Stark shift of singlet HSnBr at 8 kV/cm

Treat singlet HSnBr as a rigid rotor with principal axes a, b and c, ignoring nuclear spin. Its calculated dipole (B3LYP/def2-TZVPPD) is 2.79 D along the a axis and 0.53 D along the b axis. With no angular momentum about the field, a state is a function of the field's direction n = (x, y, z) in the frame (a, b, c). In GHz, with its rounded rotational constants, a coupling of 0.5034 per D·kV/cm and L = −i n×∇ on the unit sphere,

H = 159.3 L_x² + 1.623 L_y² + 1.606 L_z² − 11.2x − 2.1y.

Bound its lowest eigenvalue E, and how well 8 kV/cm orients the dipole. All claims are about this model, not about experiment.

Bounds, including derived ones and any figure marked "at least", are rounded outwards (lower ones down, upper ones up), and the field term's minimum is rounded down. Gaps and percentages come from the printed bounds.

The field term alone gives E ≥ −11.3952. To use the kinetic energy, take Barta's bound E ≥ min Hψ/ψ with ψ = exp(k·n). The linear part of this local energy is (3.229k_x − 11.2)x + (160.906k_y − 2.1)y, when k_z = 0, and the rest is −159.3(n×k)_x² − 1.623(n×k)_y² − 1.606(n×k)_z². Cancelling the linear part, with k ≈ (3.47, 0.0131, 0), proves E ≥ −19.6, worse than before. The better choice k = (1.6, 0.0127, 0) has

Hψ/ψ ≈ −6.0336x − 0.0565y − 0.0003x² + 0.0653xy − 4.1114y² − 4.1806z².

Add 4.181(x² + y² + z² − 1), which is zero, and complete the squares:

4.181(x + 0.007806y − 0.7216)² + 0.06939(y − 0.06772)² + 0.0004265z² − 6.3582.

Done in exact fractions, this gives E ≥ −6.359.

From above, k = (1.84, 0.01, 0) has |⟨n⟩| = coth 2|k| − 1/(2|k|) = 0.729538, with |k| = 1.84003, and energy (0.729538/1.84003)(1.6145·1.84² + 80.453·0.01² − 11.2·1.84 − 2.1·0.01). Hence E ≤ −6.008.

For a convergent ladder, keep the spherical harmonics up to J, and within the rest replace the field term by its minimum, about −11.3952. That lowers H and leaves only shell J + 1 coupled; higher shells lie above 1.606(J + 2)(J + 3) − 11.3952. At J = 0 the coupled levels solve E = −11.2²/[3(−8.17 − E)] − 2.1²/[3(149.51 − E)], the rest of shell 1 lies at 149.53, and the bound is the least of all these.

J | lower | Ritz (upper) | gap/|E| | time
0 | −12 | 0 | 199% | 7 ms
1 | −7.8 | −5.0 | 46% | 5 ms
2 | −6.11 | −5.95 | 2.7% | 6 ms
3 | −6.0357 | −6.0313 | 0.073% | 8 ms
4 | −6.034421 | −6.034361 | 0.00099% | 7 ms
5 | −6.0344088 | −6.0344082 | 9.9×10⁻⁶% | 50 ms

So the exponentials miss E by 5.4% from below and 0.44% from above, and the ladder passes them at J = 2 and J = 3. Second-order perturbation theory, −(11.2²/3.229 + 2.1²/160.906)/3 = −12.96, is too low by at least 6.9. Harmonic libration about the field, with quanta 6.050 and 12.61, gives half their sum less 11.3952, or −2.065, too high by at least 3.9. Taken alone, the dipole along a gives [−6.0290, −6.0289] and the dipole along b gives [−0.0091371, −0.0091370]; their sum is too low by at least 0.0036.

E is concave in the field, and its slope against the relative field is −√(11.2² + 2.1²)⟨cos⟩, for the angle between dipole and field. At 7.92 and 8.08 kV/cm it is at least −5.95272 and −6.11626, against at most −6.0344 midway. So (−5.95272 + 6.0344)/0.01 ≤ √(11.2² + 2.1²)⟨cos⟩ ≤ (−6.0344 + 6.11626)/0.01, and for singlet HSnBr ⟨cos⟩ lies in [0.7167, 0.7184]. The last Ritz state has ⟨n⟩ = (0.729, 0.005, 0), uncertified, for a dipole along (0.983, 0.184, 0). The next eigenvalue of this H, 3.229 above E without a field, lies in [3.975459, 3.975487] by the last row's matrices, which is 10.0098 to 10.0099 above it.

Gaps and ratios use the printed bounds unless stated. Intermediate decimals and uncertified values are each rounded from full precision. The comparisons with E use the table's best bounds, which are tighter than the worked exponentials'.